How much frustration a ferromagnet on a five-coordinated trigonal net survives, J = (J₁, −1, −1)

Spins 1/2 sit on an infinite five-coordinated trigonal net. Its 3D cell has six sites (A1 to A6), and A6(1,0,−1) is A6 shifted by (1,0,−1) cells. Each cell's 15 bonds form three symmetry classes:
class 1, J₁ > 0: A1–A6(1,0,−1), A2–A5(1,1,0), A3–A4 (making dimers)
class 2, J₂ = −1: A1–A2(0,0,−1), A1–A4, A2–A3(0,1,0), A3–A6, A4–A5(0,1,0), A5–A6(0,0,−1) (making hexagons)
class 3, J₃ = −1: A1–A2, A1–A4(1,0,0), A2–A3, A3–A6(1,0,0), A4–A5, A5–A6 (making hexagons)
H = Σ J Sᵢ·Sⱼ counts each bond once, with ħ = 1. Bound J₁*, the largest J₁ at which the fully polarized state is a ground state.

Bounds are rounded outwards (lower ones down, upper ones up), and a tiny safety margin can shift even round values. Gaps and percentages come from the printed bounds.

Let p₁, p₂, p₃ average the singlet projector Π = 1/4 − S·S by class. A cell's energy exceeds the polarized state's by −3J₁p₁ + 6p₂ + 6p₃. Three spins obey aΠ₁₂ + bΠ₂₃ ≥ Π₁₃/(1/a + 1/b) for a, b > 0, like conductances in series. The path A1–A4(1,0,0)–A5(1,0,0)–A6(1,0,−1) spans a class-1 bond. Sharing each ferromagnetic coupling among that path's symmetry copies gives 2 to its one class-2 bond and 1 to each of its two class-3 bonds. So J₁* ≥ 1/(1/2 + 2 × 1) = 2/5.

To test magnons of long wavelength, tilt the spins by small angles proportional to u = 0, 1, 0, 0, −1, 0 on A1, A2, A3, A4, A5, A6, growing by −2, 0 and 2 per cell along the axes. A bond's Π is then proportional to (Δu)², and by class Σ(Δu)² is 2 × 4² = 32, 4 × 1² = 4 and 4 × 1² + 2 × 2² = 12. So J₁* ≤ (4 + 12)/32 = 1/2 = 0.5.

A search for compact bound states of two, three or four magnons found none that beats one magnon.

Spread the coefficients of −3J₁p₁ + 6p₂ + 6p₃ over a cluster to make an operator W, perhaps with added terms whose weights cancel over equivalent places. If W ≥ 0, then summing its symmetry copies shows that no state lies below the polarized one, so J₁* ≥ J₁. Here are six of 49 clusters tried with tuned weights, each the best trade-off of bound and simplicity in its size range, except V, picked as a weaker contrast:
I, a class-1 bond with four of its eight neighbours: A1, A6(1,0,−1), A2(0,0,−1), A5(1,0,0), A3(0,0,−1), A4(1,0,0)
II, a hexagon with two of its 16 neighbours: A1, A4, A3, A6(1,0,0), A3(1,0,0), A4(1,0,0), A2, A5(1,0,0)
III, a square with six of its twelve neighbours and one further site: A1, A2, A3, A4, A4(1,0,0), A5(1,1,0), A6(1,0,0), A1(0,0,1), A6(1,0,−1), A5(1,0,0), A2(0,−1,0)
IV, a hexagon with seven of its 14 neighbours: A1, A2, A3, A2(0,−1,0), A5(1,0,0), A4(1,0,0), A6(1,0,0), A6(1,0,−1), A4, A3(1,0,0), A1(0,0,1), A5(1,1,0), A4(1,−1,0)
V, a square with eight of its twelve neighbours and one further site: A1, A2, A3, A4, A4(1,0,0), A5(1,1,0), A6(1,0,0), A1(0,0,1), A6(1,0,−1), A5(1,0,0), A2(0,−1,0), A5(0,1,0), A5
VI, a hexagon with eight of its 14 neighbours: A1, A2, A3, A2(0,−1,0), A5(1,0,0), A4(1,0,0), A6(1,0,0), A6(1,0,−1), A4, A3(1,0,0), A1(0,0,1), A5(1,1,0), A1(0,−1,0), A4(1,−1,0)
The table has the best J₁ at which a search by Newton's method certified each, to 0.001, with the number of free weights in brackets.
cluster | sites | equal weights | tuned weights | added pair terms | added four-site terms | gap relative to 0.500 | seconds
I | 6 | 0.399 | 0.399 (1) | none free | none free | 20% | 0.3
II | 8 | 0.285 | 0.399 (2) | 0.438 (6) | 0.467 (24) | 6.6% | 1
III | 11 | 0.434 | 0.480 (13) | 0.483 (43) | not run | 3.4% | 20
IV | 13 | 0.479 | 0.487 (16) | 0.489 (56) | not run | 2.2% | 48
V | 13 | 0.370 | 0.482 (15) | 0.493 (50) | not run | 1.4% | 53
VI | 14 | 0.387 | 0.491 (18) | 0.492 (60) | not run | 1.6% | 67

At J₁ = 0.48, number the sites of III from 1 to 11 and share out these weights evenly:
Π, class 1, total −1.44: −0.2 over 1–9; −0.3 over 2–6; −0.46 over 3–4; −0.25 over 7–8; −0.23 over 10–11
Π, class 2, total 6: 1.77 over 1–4; 1.21 over 2–8; 1.14 over 3–11; 1.1 over 5–6; 0.78 over 9–10
Π, class 3, total 6: 1.31 over 1–2; 0.92 over 1–5; 1.4 over 2–3; 1.15 over 3–7; 0.52 over 5–10; 0.7 over 7–10
Interval Cholesky factorization proves W ≥ 0.00073 outside the polarized multiplet, where it vanishes, so J₁* ≥ 0.48.

The best lower bound is the table's entry for V with added pair terms, whose certificate isn't printed. So 0.493 ≤ J₁* ≤ 0.500. Cluster V closes 93% of the distance from 0.4 to 0.500. No state tried beats the single magnon's 0.500, but the bounds leave room for one.